Sharing out the kinetic energy in H₇⁶⁺ as a piece of the body-centred cubic lattice

Nuclei 1–7, each of charge 1, are fixed at (0,0,1), (1,1,0), (1,1,2), (2,0,1), (3,1,0), (3,1,2) and (4,2,1), in units of 1.2/√3. An electron in ℝ³, at distances r₁, …, r₇ from them, has H = −½Δ − 1/r₁ − … − 1/r₇ in atomic units. How well do fragments of fewer than 7 nuclei bound its ground energy E from below?

Bounds are rounded outwards (lower ones down, upper ones up). Gaps, and the percentages of them closed, come from the printed bounds.

The point group Cs makes the sites within {2,3} and {5,6} equivalent. The distances are
site | to 1 | to 2 | to 3 | to 4 | to 5 | to 6 | to 7
1 | 0 | 1.2 | 1.2 | 1.39 | 2.30 | 2.30 | 3.10
2 | 1.2 | 0 | 1.39 | 1.2 | 1.39 | 1.96 | 2.30
4 | 1.39 | 1.2 | 1.2 | 0 | 1.2 | 1.2 | 1.96
5 | 2.30 | 1.39 | 1.96 | 1.2 | 0 | 1.39 | 1.2
7 | 3.10 | 2.30 | 2.30 | 1.96 | 1.2 | 1.2 | 0

If H is an average of Hamiltonians with charges on fewer sites, E is at least the average of their ground energies, since H's ground state is a trial state for each of these fragments. If each fragment's weight is shared among its images under Cs, it's enough to match the total charges 1 on {1}, 2 on {2,3}, 1 on {4}, 2 on {5,6} and 1 on {7}. Single atoms do best with charge 7 each and the weights 1/7, 2/7, 1/7, 2/7 and 1/7, which gives E ≥ −24.5. For more sites, a search with linear programs picks weights, and charges in steps of 0.5. Beyond pairs it skips some sets of sites, favouring the most spread out. Pairs are certified in spheroidal coordinates, larger fragments by Birman–Schwinger.

With nearest-neighbour pairs:
−½Δ − 3/r₁ − 4/r₂ (sites 1.2 apart) ≥ −10.58, weight 1/3
−½Δ − 4/r₂ − 3/r₄ (sites 1.2 apart) ≥ −10.58, weight 1/6
−½Δ − 3/r₄ − 4/r₅ (sites 1.2 apart) ≥ −10.58, weight 1/6
−½Δ − 4/r₅ − 3/r₇ (sites 1.2 apart) ≥ −10.58, weight 1/3
The charges add up: (1/3)(3) = 1 on {1}; (1/3)(4) + (1/6)(4) = 2 on {2,3}; (1/6)(3) + (1/6)(3) = 1 on {4}; (1/6)(4) + (1/3)(4) = 2 on {5,6}; (1/3)(3) = 1 on {7}. So E ≥ −(1/3)(10.58) − (1/6)(10.58) − (1/6)(10.58) − (1/3)(10.58) ≥ −10.58.

With all pairs:
−½Δ − 3.5/r₁ − 3.5/r₄ (sites 1.39 apart) ≥ −8.99, weight 1/7
−½Δ − 3.5/r₁ − 3.5/r₇ (sites 3.10 apart) ≥ −7.26, weight 1/7
−½Δ − 3.5/r₂ − 3.5/r₆ (sites 1.96 apart) ≥ −7.99, weight 4/7
−½Δ − 3.5/r₄ − 3.5/r₇ (sites 1.96 apart) ≥ −7.99, weight 1/7
The charges add up: (1/7)(3.5) + (1/7)(3.5) = 1 on {1}; (4/7)(3.5) = 2 on {2,3}; (1/7)(3.5) + (1/7)(3.5) = 1 on {4}; (4/7)(3.5) = 2 on {5,6}; (1/7)(3.5) + (1/7)(3.5) = 1 on {7}. So E ≥ −(1/7)(8.99) − (1/7)(7.26) − (4/7)(7.99) − (1/7)(7.99) ≥ −8.03.

With triples:
−½Δ − 2/r₁ − 2/r₂ − 2.5/r₆ (sites 1.2, 2.30, 1.96 apart) ≥ −5.37, weight 49/733
−½Δ − 2.5/r₁ − 2/r₄ − 2.5/r₅ (sites 1.39, 2.30, 1.2 apart) ≥ −6.40, weight 65/733
−½Δ − 2.5/r₁ − 2/r₅ − 2/r₆ (sites 2.30, 2.30, 1.39 apart) ≥ −5.03, weight 189/733
−½Δ − 2/r₂ − 2.5/r₃ − 2.5/r₅ (sites 1.39, 1.39, 1.96 apart) ≥ −6.36, weight 170/733
−½Δ − 2/r₂ − 2/r₄ − 2.5/r₇ (sites 1.2, 2.30, 1.96 apart) ≥ −5.37, weight 94/733
−½Δ − 2.5/r₂ − 2.5/r₄ − 3/r₇ ≥ −7.22, weight 166/733
The charges add up: (49/733)(2) + (65/733)(2.5) + (189/733)(2.5) = 1 on {1}; (49/733)(2) + (170/733)(4.5) + (94/733)(2) + (166/733)(2.5) = 2 on {2,3}; (65/733)(2) + (94/733)(2) + (166/733)(2.5) = 1 on {4}; (49/733)(2.5) + (65/733)(2.5) + (189/733)(4) + (170/733)(2.5) = 2 on {5,6}; (94/733)(2.5) + (166/733)(3) = 1 on {7}. So E ≥ −(49/733)(5.37) − (65/733)(6.40) − (189/733)(5.03) − (170/733)(6.36) − (94/733)(5.37) − (166/733)(7.22) ≥ −6.03.

With quadruples:
−½Δ − 2/r₁ − 1.5/r₂ − 1.5/r₅ − 2/r₆ (sites 1.2, 2.30, 2.30, 1.39, 1.96, 1.39 apart) ≥ −5.35, weight 3/16
−½Δ − 2/r₁ − 1.5/r₄ − 1.5/r₅ − 1/r₇ (sites 1.39, 2.30, 3.10, 1.2, 1.96, 1.2 apart) ≥ −4.58, weight 1/16
−½Δ − 2/r₁ − 1.5/r₄ − 1.5/r₅ − 1.5/r₇ ≥ −4.87, weight 1/32
−½Δ − 2/r₁ − 2/r₄ − 1.5/r₅ − 1.5/r₇ ≥ −5.65, weight 7/32
−½Δ − 1.5/r₂ − 1.5/r₃ − 1.5/r₄ − 2/r₇ (sites 1.39, 1.2, 2.30, 1.2, 2.30, 1.96 apart) ≥ −5.01, weight 9/32
−½Δ − 2/r₂ − 2/r₃ − 2/r₅ − 2/r₆ (sites 1.39, 1.39, 1.96, 1.96, 1.39, 1.39 apart) ≥ −6.77, weight 7/32
The charges add up: (3/16)(2) + (1/16)(2) + (1/32)(2) + (7/32)(2) = 1 on {1}; (3/16)(1.5) + (9/32)(3) + (7/32)(4) = 2 on {2,3}; (1/16)(1.5) + (1/32)(1.5) + (7/32)(2) + (9/32)(1.5) = 1 on {4}; (3/16)(3.5) + (1/16)(1.5) + (1/32)(1.5) + (7/32)(1.5) + (7/32)(4) = 2 on {5,6}; (1/16)(1) + (1/32)(1.5) + (7/32)(1.5) + (9/32)(2) = 1 on {7}. So E ≥ −(3/16)(5.35) − (1/16)(4.58) − (1/32)(4.87) − (7/32)(5.65) − (9/32)(5.01) − (7/32)(6.77) ≥ −5.57.

All 7 nuclei together, with 9 Sturmian shells each, give −5.1708 ≤ E ≤ −5.1623 in 1.2 s. Gaps are measured from −5.1623.
fragments | site sets tried | lower | gap/(−E) | previous gap closed | added time
atoms | 5 | −24.5 | 375% | – | –
nearest-neighbour pairs | 4 | −10.58 | 105% | 72% | 0.2 s
all pairs | 13 | −8.03 | 56% | 47% | 0.2 s
triples | 12 | −6.03 | 17% | 70% | 17 s
quadruples | 10 | −5.57 | 7.9% | 53% | 24 s

By weight, the chosen pairs are 2.04 apart, against 1.65 over all 21 pairs. Searching again without one pair and its equivalents takes −8.03 to −8.33 for {2,6}, −8.21 for {4,7}, −8.05 for {1,4} and −8.05 for {1,7}. The pair bound lets each fragment choose its own state, with these uncertified moments:
state | ⟨−½Δ⟩ | ⟨1/r⟩ at 1 | ⟨1/r⟩ at 2,3 | ⟨1/r⟩ at 4 | ⟨1/r⟩ at 5,6 | ⟨1/r⟩ at 7
{1,4}, charges 3.5, 3.5 | 5.39 | 2.05 | – | 2.05 | – | –
{1,7}, charges 3.5, 3.5 | 6.10 | 1.91 | – | – | – | 1.91
{2,6}, charges 3.5, 3.5 | 5.80 | – | 1.97 | – | 1.97 | –
{4,7}, charges 3.5, 3.5 | 5.80 | – | – | 1.97 | – | 1.97
all 7 | 1.2 | 0.737 | 0.960 | 1.26 | 0.920 | 0.615
On average they pay 5.78 of kinetic energy for 13.8 of attraction, where the real state pays 1.2 for 6.4.

The nuclei repel by at least 13.86, so the −10.58 from nearest-neighbour pairs, unlike the atoms' bound, puts this geometry above −0.5, the energy of hydrogen and 6 distant bare nuclei.